A lower bound worked in full for singlet isodiazene (H₂NN), (4e, 4o)

The model geometry, chosen for the singlet, is planar C2v, with these bond lengths in Å: N1–N2 1.20; N1–H1, N1–H2 1.05. Angle: H1–N1–H2 111°. H is the Coulomb Hamiltonian of 4 electrons in the 4 natural orbitals of a ¹A₁ CASSCF/def2-SVP solution, with 6 inner orbitals (4 a₁, 2 b₂) kept full.

Orbitals (C2v labels; main atomic weights):
1 (a₁): σ(N1–N2); N2 2p 48%, N1 2p 37%
2 (b₁): π(N1–N2); N1 2p 70%, N2 2p 30%
3 (b₁): π*(N1–N2); N2 2p 66%, N1 2p 29%
4 (a₁): σ*(N1–N2); N2 2p 38%, N1 2p 24%, N1 2s 19%

With E_pq = Σ_σ a†_pσ a_qσ, and leaving out the constant energy of the nuclei and inner orbitals, H = Σ h_pq E_pq + ½ Σ (pq|rs)(E_pq E_rs − δ_qr E_ps). The integrals below, rounded to whole millihartrees (mEh), define this finite model, whose lower bounds say nothing about the continuum. Those not related to them by permutation symmetry are zero.
h₁₁ = −2864, h₂₂ = −2247, h₃₃ = −1842, h₄₄ = −1542, h₁₄ = −126, h₂₃ = −144
(11|11) = 805, (22|22) = 569, (33|33) = 631, (44|44) = 844, (11|22) = 591, (11|33) = 613, (11|44) = 794, (22|33) = 561, (22|44) = 607, (33|44) = 661
(12|12) = 50, (13|13) = 19, (14|14) = 193, (23|23) = 166, (24|24) = 36, (34|34) = 51
(11|14) = 20, (11|23) = 24, (12|13) = 3, (12|24) = 17, (12|34) = 44, (13|24) = 23, (13|34) = −2, (14|22) = 62, (14|23) = 140, (14|33) = −13, (14|44) = −4, (22|23) = 82, (23|33) = 3, (23|44) = 19, (24|34) = 8

Enclose its lowest singlet energy E by a trial state and a certificate short enough to check.

Energy bounds are rounded outwards (lower ones down, upper ones up), and floors on eigenvalues and the certificate's constant are rounded down. Gaps come from the printed energies.

The determinant Φ with occupations |2200⟩ has E₀ = 2h₁₁ + 2h₂₂ + (11|11) + (22|22) + 4(11|22) − 2(12|12) = −6584. These orthogonal functions have its spin:
E₃₂E₄₁Φ, with squared norm 4 and coupling to Φ −2(13|24) + 4(14|23) = 514
E₃₂²Φ/2, with coupling to Φ (23|23) = 166, lies −2h₂₂ + 2h₃₃ − (22|22) + (33|33) − 4(11|22) + 4(11|33) + 2(12|12) − 2(13|13) = 1022 above it
E₄₁²Φ/2, with coupling to Φ (14|14) = 193
On Φ and these, H − E₀ has the lower triangle [0; 514, 8788; 166, 472, 1022; 193, 472, 0, 2775]. The coefficients 1, −0.05, −0.13, −0.06 give E ≤ −6584 − 59.5202/1.0305 ≤ −6641.75. Full CI, which is numerically exact, gives E ≤ −6645.443, so the correlation energy E₀ − E is 61.443 mEh.

On 4 electrons, H is a sum over pairs of K = (h + h′)/3 + v, where h and h′ act on the pair's two electrons and v is their repulsion. A singlet has on average 3 singlet and 3 triplet pairs. Each costs at least K's lowest eigenvalue for its spin (the D condition). The normalized pair 11 has 2×(−2864)/3 + 805 = −1104.3, and 12 has (−2864 − 2247)/3 + 591 ± 50. Here are K's blocks, as rounded lower triangles, each with a floor on its eigenvalues that was proved by exact elimination.
Singlet 11, 14, 22, 23, 33, 44: [−1104.3; −31.1, −481.7; 50.0, 24.0, −929.0; 4.2, 67.0, 48.1, −636.0; 19.0, −2.8, 166.0, −63.6, −597.0; 193.0, −65.1, 36.0, 11.3, 51.0, −184.0] ≥ −1153.3
Singlet 12, 13, 24, 34: [−1062.7; −21.0, −936.7; 37.0, 184.0, −620.0; 163.0, −57.0, −21.0, −416.0] ≥ −1110.0
Triplet 12, 13, 24, 34: [−1162.7; −27.0, −974.7; −3.0, −96.0, −692.0; −117.0, 53.0, −37.0, −518.0] ≥ −1185.5
Triplet 14, 23: [−867.7; 21.0, −968.0] ≥ −972.3
So E ≥ −3×1153.3 − 3×1185.5 = −7016.4, a gap of 604% of the correlation energy.

Holes give the Q condition. The full shell has the Fock elements F₁₁ = −2864 + 805 + 2×591 − 50 + 2×613 − 19 + 2×794 − 193 = 1675, F₂₂ = −2247 + 569 + 2×591 − 50 + 2×561 − 166 + 2×607 − 36 = 1588, F₃₃ = −1842 + 631 + 2×613 − 19 + 2×561 − 166 + 2×661 − 51 = 2223, F₄₄ = −1542 + 844 + 2×794 − 193 + 2×607 − 36 + 2×661 − 51 = 3146, F₁₄ = −27 and F₂₃ = 16, and the energy tr(h + F) = 137. Its 4 holes have −F for h and the same repulsion, and form 3 singlet and 3 triplet pairs.
Singlet 11, 14, 22, 23, 33, 44: [−311.7; 41.0, −620.0; 50.0, 24.0, −489.7; 4.2, 67.0, 108.4, −543.3; 19.0, −2.8, 166.0, −3.3, −851.0; 193.0, 7.1, 36.0, 11.3, 51.0, −1253.3] ≥ −1296.5
Singlet 12, 13, 24, 34: [−446.7; 21.7, −667.3; 88.0, 184.0, −935.0; 163.0, −6.0, 21.7, −1077.7] ≥ −1117.9
Triplet 12, 13, 24, 34: [−546.7; 15.7, −705.3; −54.0, −96.0, −1007.0; −117.0, 2.0, 5.7, −1179.7] ≥ −1200.8
Triplet 14, 23: [−1006.0; 21.0, −875.3] ≥ −1009.3
So E ≥ 137 − 3×1296.5 − 3×1200.8 = −7354.9, a gap of 1155%.

Subtracting squares first does better. Let γ_pq = ⟨E_pq⟩ and Γ_pq,rs = Σ_στ ⟨a†_pσ a†_qτ a_sτ a_rσ⟩ = Γ_qp,sr = Γ_rs,pq in a real state, so that ⟨H⟩ = Σ h_pq γ_pq + ½ Σ (pr|qs) Γ_pq,rs. ‖B‖² is ⟨B†B⟩ summed over any spin components, P†_pq = a†_p↑a†_q↓ + a†_q↑a†_p↓ (one term if p = q), and σ_pq = a†_p σ a_q with Pauli's matrices.
s₁ = ‖σ₄₄ + 0.67σ₁₁ + 0.43σ₃₃ + 0.22σ₁₄‖² = 1.3467γ₁₁ + 0.5547γ₃₃ + 3.1452γ₄₄ + 0.8844γ₁₄ − 1.3467Γ₁₁,₁₁ − 0.5762Γ₁₃,₁₃ − 1.1524Γ₁₃,₃₁ − 1.4368Γ₁₄,₁₄ − 2.7284Γ₁₄,₄₁ − 0.5547Γ₃₃,₃₃ − 0.86Γ₃₄,₃₄ − 1.72Γ₃₄,₄₃ − 3Γ₄₄,₄₄ − 0.8844Γ₁₁,₁₄ − 0.3784Γ₁₃,₃₄ − 0.1892Γ₁₃,₄₃ − 1.32Γ₁₄,₄₄
s₂ = ‖E₂₃ + 0.78E₁₄ + 0.23E₃₂ + 0.15E₄₁‖² = 0.0225γ₁₁ + 0.0529γ₂₂ + γ₃₃ + 0.6084γ₄₄ + 0.6309Γ₁₄,₄₁ + 1.0529Γ₂₃,₃₂ + 0.234Γ₁₁,₄₄ + 0.6588Γ₁₂,₄₃ + 1.629Γ₁₃,₄₂ + 0.46Γ₂₂,₃₃
s₃ = ‖P†₂₂ + 0.37P†₂₃ + 0.14P†₃₃ + 0.1P†₁₄‖² = 1.3134 − 0.01γ₁₁ − 1.1369γ₂₂ − 0.1565γ₃₃ − 0.01γ₄₄ − 0.8436γ₂₃ + 0.01Γ₁₄,₁₄ + 0.01Γ₁₄,₄₁ + 0.5Γ₂₂,₂₂ + 0.1369Γ₂₃,₂₃ + 0.1369Γ₂₃,₃₂ + 0.0098Γ₃₃,₃₃ + 0.2Γ₁₄,₂₂ + 0.074Γ₁₄,₂₃ + 0.074Γ₁₄,₃₂ + 0.028Γ₁₄,₃₃ + 0.74Γ₂₂,₂₃ + 0.14Γ₂₂,₃₃ + 0.1036Γ₂₃,₃₃
s₄ = ‖P†₁₁ + 0.22P†₂₂ + 0.08P†₄₄ + 0.05P†₃₃‖² = 1.0573 − γ₁₁ − 0.0484γ₂₂ − 0.0025γ₃₃ − 0.0064γ₄₄ + 0.5Γ₁₁,₁₁ + 0.0242Γ₂₂,₂₂ + 0.00125Γ₃₃,₃₃ + 0.0032Γ₄₄,₄₄ + 0.22Γ₁₁,₂₂ + 0.05Γ₁₁,₃₃ + 0.08Γ₁₁,₄₄ + 0.011Γ₂₂,₃₃ + 0.0176Γ₂₂,₄₄ + 0.004Γ₃₃,₄₄
s₅ = ‖E₁₄ − 0.17E₃₃ + 0.09E₃₂ + 0.07E₄₁‖² = 0.0049γ₁₁ + 0.0081γ₂₂ + 0.0289γ₃₃ + γ₄₄ − 0.0306γ₂₃ + 1.0049Γ₁₄,₄₁ + 0.0081Γ₂₃,₃₂ + 0.0289Γ₃₃,₃₃ + 0.14Γ₁₁,₄₄ + 0.18Γ₁₂,₄₃ + 0.0126Γ₁₃,₄₂ − 0.3638Γ₁₃,₄₃ − 0.0306Γ₂₃,₃₃
s₆ = ‖E₁₃ + 0.8E₂₄ + 0.11E₂₁‖² = 0.0121γ₁₁ + γ₃₃ + 0.64γ₄₄ + 0.176γ₁₄ + 0.0121Γ₁₂,₂₁ + Γ₁₃,₃₁ + 0.64Γ₂₄,₄₂ + 0.22Γ₁₁,₂₃ + 0.176Γ₁₂,₂₄ + 1.6Γ₁₄,₃₂
s₇ = ‖E₂₄ − 0.84E₁₃ + 0.38E₂₁‖² = 0.1444γ₁₁ + 0.7056γ₃₃ + γ₄₄ + 0.76γ₁₄ + 0.1444Γ₁₂,₂₁ + 0.7056Γ₁₃,₃₁ + Γ₂₄,₄₂ − 0.6384Γ₁₁,₂₃ + 0.76Γ₁₂,₂₄ − 1.68Γ₁₄,₃₂
s₈ = ‖σ₃₃ − 0.77σ₁₁ + 0.65σ₁₄ − 0.05σ₄₄‖² = 1.7787γ₁₁ + 3γ₃₃ + 1.275γ₄₄ − 3.003γ₁₄ − 1.7787Γ₁₁,₁₁ + 1.54Γ₁₃,₁₃ + 3.08Γ₁₃,₃₁ − 0.922Γ₁₄,₁₄ − 0.5765Γ₁₄,₄₁ − 3Γ₃₃,₃₃ + 0.1Γ₃₄,₃₄ + 0.2Γ₃₄,₄₃ − 0.0075Γ₄₄,₄₄ + 3.003Γ₁₁,₁₄ − 2.6Γ₁₃,₃₄ − 1.3Γ₁₃,₄₃ + 0.195Γ₁₄,₄₄

In ⟨H⟩ − 104.1s₁ − 222s₂ − 171s₃ − 213s₄ − 477s₅ − 88.3s₆ − 20.5s₇ − 3.6s₈, these coefficients change:
constant: −1.3134×171 − 1.0573×213 ≥ −449.8
γ₁₁: −2864 − 1.3467×104.1 − 0.0225×222 + 0.01×171 + 213 − 0.0049×477 − 0.0121×88.3 − 0.1444×20.5 − 1.7787×3.6 ≈ −2807.25
γ₂₂: −2247 − 0.0529×222 + 1.1369×171 + 0.0484×213 − 0.0081×477 ≈ −2057.89
γ₃₃: −1842 − 0.5547×104.1 − 222 + 0.1565×171 + 0.0025×213 − 0.0289×477 − 88.3 − 0.7056×20.5 − 3×3.6 ≈ −2221.8
γ₄₄: −1542 − 3.1452×104.1 − 0.6084×222 + 0.01×171 + 0.0064×213 − 477 − 0.64×88.3 − 20.5 − 1.275×3.6 ≈ −2560.01
γ₁₄: −252 − 0.8844×104.1 − 0.176×88.3 − 0.76×20.5 + 3.003×3.6 ≈ −364.38
γ₂₃: −288 + 0.8436×171 + 0.0306×477 ≈ −129.15
Γ₁₁,₁₁: 402.5 + 1.3467×104.1 − 0.5×213 + 1.7787×3.6 ≈ 442.59
Γ₁₂,₂₁: 50 − 0.0121×88.3 − 0.1444×20.5 ≈ 45.97
Γ₁₃,₁₃: 613 + 0.5762×104.1 − 1.54×3.6 ≈ 667.44
Γ₁₃,₃₁: 19 + 1.1524×104.1 − 88.3 − 0.7056×20.5 − 3.08×3.6 ≈ 25.11
Γ₁₄,₁₄: 794 + 1.4368×104.1 − 0.01×171 + 0.922×3.6 ≈ 945.18
Γ₁₄,₄₁: 193 + 2.7284×104.1 − 0.6309×222 − 0.01×171 − 1.0049×477 + 0.5765×3.6 ≈ −142.01
Γ₂₂,₂₂: 284.5 − 0.5×171 − 0.0242×213 ≈ 193.85
Γ₂₃,₂₃: 561 − 0.1369×171 ≈ 537.59
Γ₂₃,₃₂: 166 − 1.0529×222 − 0.1369×171 − 0.0081×477 ≈ −95.02
Γ₂₄,₄₂: 36 − 0.64×88.3 − 20.5 ≈ −41.01
Γ₃₃,₃₃: 315.5 + 0.5547×104.1 − 0.0098×171 − 0.00125×213 − 0.0289×477 + 3×3.6 ≈ 368.32
Γ₃₄,₃₄: 661 + 0.86×104.1 − 0.1×3.6 ≈ 750.17
Γ₃₄,₄₃: 51 + 1.72×104.1 − 0.2×3.6 ≈ 229.33
Γ₄₄,₄₄: 422 + 3×104.1 − 0.0032×213 + 0.0075×3.6 ≈ 733.65
Γ₁₁,₁₄: 40 + 0.8844×104.1 − 3.003×3.6 ≈ 121.26
Γ₁₁,₂₂: 50 − 0.22×213 = 3.14
Γ₁₁,₂₃: 6 − 0.22×88.3 + 0.6384×20.5 ≈ −0.34
Γ₁₁,₃₃: 19 − 0.05×213 = 8.35
Γ₁₁,₄₄: 193 − 0.234×222 − 0.08×213 − 0.14×477 ≈ 57.23
Γ₁₂,₂₄: 34 − 0.176×88.3 − 0.76×20.5 ≈ 2.88
Γ₁₂,₄₃: 280 − 0.6588×222 − 0.18×477 ≈ 47.89
Γ₁₃,₃₄: −4 + 0.3784×104.1 + 2.6×3.6 ≈ 44.75
Γ₁₃,₄₂: 280 − 1.629×222 − 0.0126×477 ≈ −87.65
Γ₁₃,₄₃: −26 + 0.1892×104.1 + 0.3638×477 + 1.3×3.6 ≈ 171.91
Γ₁₄,₂₂: 34 − 0.2×171 = −0.2
Γ₁₄,₂₃: 88 − 0.074×171 ≈ 75.35
Γ₁₄,₃₂: 46 − 0.074×171 − 1.6×88.3 + 1.68×20.5 ≈ −73.49
Γ₁₄,₃₃: −4 − 0.028×171 ≈ −8.79
Γ₁₄,₄₄: −8 + 1.32×104.1 − 0.195×3.6 = 128.71
Γ₂₂,₂₃: 164 − 0.74×171 = 37.46
Γ₂₂,₃₃: 166 − 0.46×222 − 0.14×171 − 0.011×213 ≈ 37.6
Γ₂₂,₄₄: 36 − 0.0176×213 ≈ 32.25
Γ₂₃,₃₃: 6 − 0.1036×171 + 0.0306×477 ≈ 2.88
Γ₃₃,₄₄: 51 − 0.004×213 ≈ 50.15
Sharing each, unrounded, among its equal moments gives new integrals, and a new K.
Singlet 11, 14, 22, 23, 33, 44: [−986.31; −0.14, −985.91; 3.14, −0.14, −984.23; −0.24, 0.93, −3.95, −983.99; 8.35, −6.21, 37.60, −28.40, −744.57; 57.23, 5.13, 32.25, 11.31, 50.15, −239.38] ≥ −990.92
Singlet 12, 13, 24, 34: [−984.74; 5.48, −983.80; 2.71, 0.18, −973.31; 46.94, 47.60, 5.48, −614.44] ≥ −990.97
Triplet 12, 13, 24, 34: [−1076.68; −0.52, −1034.02; 0.17, 87.82, −891.29; −0.94, −2.85, −10.52, −1073.10] ≥ −1076.96
Triplet 14, 23: [−701.90; 74.42, −793.96] ≥ −835.44
So E ≥ −449.8 − 3×990.97 − 3×1076.96 = −6653.59, a gap of 13%, and with the short trial state −6653.59 ≤ E ≤ −6641.75.

What each square buys, with the weights optimized afresh each time:
square | E ≥ with those up to it | E ≥ with all but it
s₁ | −6936 | −6893
s₂ | −6861 | −6769.3
s₃ | −6777.1 | −6774.4
s₄ | −6736.6 | −6747.9
s₅ | −6685.5 | −6724.4
s₆ | −6668.1 | −6674.4
s₇ | −6658.9 | −6663.5
s₈ | −6653.4 | −6658.9

A semidefinite program over all squares of aa, a†a† and a†a (DQG) certifies −6646.689 (a gap of 2.0%, in 0.04 s). Adding T1 and T2′, the sums of two squares of cubic operators whose three-electron terms cancel, gives −6645.461 (a gap of 0.029%, in 0.1 s).